Lehmann's bounds on two ¹A₁ levels of LiH₅⁶⁺ (triangle with its midpoints, R = 1.5 bohr)

Two electrons move in the continuum around fixed nuclei: Li, H(1) and H(2) form an equilateral triangle of side 2R, and H(3), H(4) and H(5) are the midpoints of the sides opposite them, in that order, where R = 1.5. In atomic units Ĥ = h₁ + h₂ + 1/r₁₂, with h = −∇²/2 − 3/r_Li − 1/r_H(1) − 1/r_H(2) − 1/r_H(3) − 1/r_H(4) − 1/r_H(5). Energies omit the nuclear repulsion, 7·1/1.5 + 2·3/1.5 + 2·1/2.598 + 3/2.598 + 1/3 + 2·3/3 ≈ 12.925. The point group is C2v, with Li at (0, 0, 1.30), H(1) at (0, 1.50, −1.30), H(3) at (0, 0, −1.30) and H(4) at (0, −0.75, 0) and the others placed by symmetry. In the sector ¹A₁ (totally symmetric), the levels are E₀ ≤ E₁ ≤ …, with each multiplet counted once. Enclose the lowest few together.

Energy bounds are rounded outwards (lower ones and ρ down, upper ones up), and certified gaps are rounded up. The height above E₀ and its percentage come from the printed bounds.

The states of h below −1.36 are counted by the eigenvalues above 1 of its Birman–Schwinger kernel. Expanding that in 1710 Sturmians, with a bound on the rest, shows that eigenvalue number 32 is at most 0.984, so there are only 31: 14×a₁ + 8×b₂ + 6×b₁ + 3×a₂. Gaussian orbitals |i⟩ approximate those, and 2×b₁ + 2×b₂ + 3×a₁ more allow for correlation. Bounds on their residuals prove h ≥ Σ eᵢ|i⟩⟨i| − 1.36(1 − P), where P projects on all 38. These are the main ones used below, with their radius about the centre of charge, their mean inverse distance from each kind of centre (which shows where they sit) and their e:

orbital | √⟨r²⟩ | ⟨1/r_Li⟩ | ⟨1/r_H(1)⟩ | ⟨1/r_H(3)⟩ | ⟨1/r_H(4)⟩ | e
1a₁ | 1.36 | 2.94 | 0.34 | 0.40 | 0.70 | −6.936
2a₁ | 1.17 | 0.75 | 0.56 | 0.89 | 1.06 | −4.799
3a₁ | 1.64 | 0.65 | 0.63 | 1.09 | 0.74 | −3.641
4a₁ | 2.1 | 0.62 | 0.48 | 0.52 | 0.58 | −2.944
5a₁ | 2.3 | 0.64 | 0.53 | 0.52 | 0.50 | −2.700
6a₁ | 2.3 | 0.54 | 0.41 | 0.52 | 0.57 | −2.433

Without repulsion a configuration has its bare energy, the sum of its e. A state with an electron outside P is only known to lie above −6.936 − 1.36 = −8.296, a ceiling on every bound from these orbitals. Bazley's projection restores part of the repulsion: by Cauchy–Schwarz, 1/r₁₂ is at least the operator that is (Q r₁₂ Q)⁻¹ on a set Q of configurations and 0 elsewhere, so that replacement lowers every level.

Alone in Q, a configuration is lifted by 1/⟨r₁₂⟩, which is less than its true ⟨1/r₁₂⟩, while the others stay at their bare energies. The lowest few are:

sector | configuration | bare | ⟨r₁₂⟩ | bare + 1/⟨r₁₂⟩ | ⟨1/r₁₂⟩
¹A₁ | (1a₁)² | −6.936 − 6.936 = −13.872 | 0.7525 | −12.54 | 1.83
¹A₁ | 1a₁ 2a₁ | −6.936 − 4.799 = −11.735 | 1.771 | −11.17 | 0.759
¹A₁ | 1a₁ 3a₁ | −6.936 − 3.641 = −10.577 | 2.266 | −10.14 | 0.658
¹A₁ | 1a₁ 4a₁ | −6.936 − 2.944 = −9.880 | 2.145 | −9.41 | 0.616
¹A₁ | 1a₁ 5a₁ | −6.936 − 2.700 = −9.636 | 2.252 | −9.19 | 0.620
¹A₁ | (2a₁)² | −4.799 − 4.799 = −9.598 | 1.473 | −8.92 | 0.886
¹A₁ | 1a₁ 6a₁ | −6.936 − 2.433 = −9.369 | 2.451 | −8.96 | 0.551

That projection supplies a ρ ≤ Eₙ. Take the lowest n Ritz functions ψ of K correlated Gaussians, with upper bounds λ and residuals r = (Ĥ − λ)ψ. If their matrix of (Ĥ − x)(Ĥ − ρ) has k negative eigenvalues, then at least k levels lie between x and ρ, so Eₙ₋ₖ > x. That is Lehmann's bound. Even with half its kinetic energy, h is certified to stay above −14. So with T the electrons' kinetic energy and any s > 0, Ĥ + c ≥ (T + s)/2 for c = 28 + s/2. Dividing the product by Ĥ + c gives a weighted bound, in which (ρ + c)μ takes the place of ‖r‖² when x is near λ, for a certified μ ≥ 2⟨r|(T + s)⁻¹|r⟩. For comparison, "one by one" estimates the gap from applying that to single functions from the top down, each taking as its ρ the better of the result for the level above and Bazley's bound on it.

¹A₁ has 17·18/2 (a₁⊗a₁) + 10·11/2 (b₂⊗b₂) + 8·9/2 (b₁⊗b₁) + 3·4/2 (a₂⊗a₂) = 250 configurations. With Q made from the lowest orbitals:

orbitals | size of Q | E₀ ≥ | E₁ ≥ | E₂ ≥
1 | 1 | −12.544 | −11.735 | −10.577
2 | 3 | −12.521 | −11.137 | −10.577
3 | 4 | −12.520 | −11.135 | −10.577
4 | 7 | −12.509 | −11.101 | −10.053
6 | 10 | −12.505 | −11.100 | −10.051
9 | 21 | −12.477 | −11.096 | −10.049
13 | 38 | −12.471 | −11.092 | −10.017
31 | 168 | −12.451 | −11.083 | −9.998
34 | 192 | −12.432 | −11.080 | −9.996
38 | 250 | −12.361 | −11.066 | −9.976

Take n = 2, ρ = −9.976, s = 10 and c = 33. In brackets is each Ritz value's gap to its weighted lower bound, with both rounded outwards:

K | λ₀ | λ₁ | seconds
8 | −12.158 (1.623) | −10.914 (2.233) | 0.5
16 | −12.199 (0.226) | −10.981 (1.044) | 1.1
32 | −12.207 (0.079) | −11.008 (0.243) | 2.8
64 | −12.2102 (0.0092) | −11.013 (0.044) | 10
128 | −12.2105 (0.0015) | −11.0148 (0.0053) | 39
256 | −12.21061 (0.00016) | −11.01491 (0.00065) | 150

At K = 256, the certified gaps compare with the estimates from the matrix's diagonal alone:

level | ‖r‖²/(ρ − λ) | unweighted gap | μ(ρ + c)/(ρ − λ) | weighted gap | one by one
E₀ | 0.563/2.23461 ≈ 0.25 | 0.26 | 1.45×10⁻⁵·23.024/2.23461 ≈ 0.00015 | 0.00016 | 0.00027
E₁ | 0.470/1.03891 ≈ 0.45 | 0.45 | 2.87×10⁻⁵·23.024/1.03891 ≈ 0.00064 | 0.00065 | 0.00064

level | leading configurations (uncertified) | best enclosure | height above E₀
E₀ | (1a₁)² 93% | [−12.21077, −12.21061] | —
E₁ | 1a₁ 2a₁ 88%, 1a₁ 3a₁ 6% | [−11.01556, −11.01491] | [1.19505, 1.19586] (±0.034%)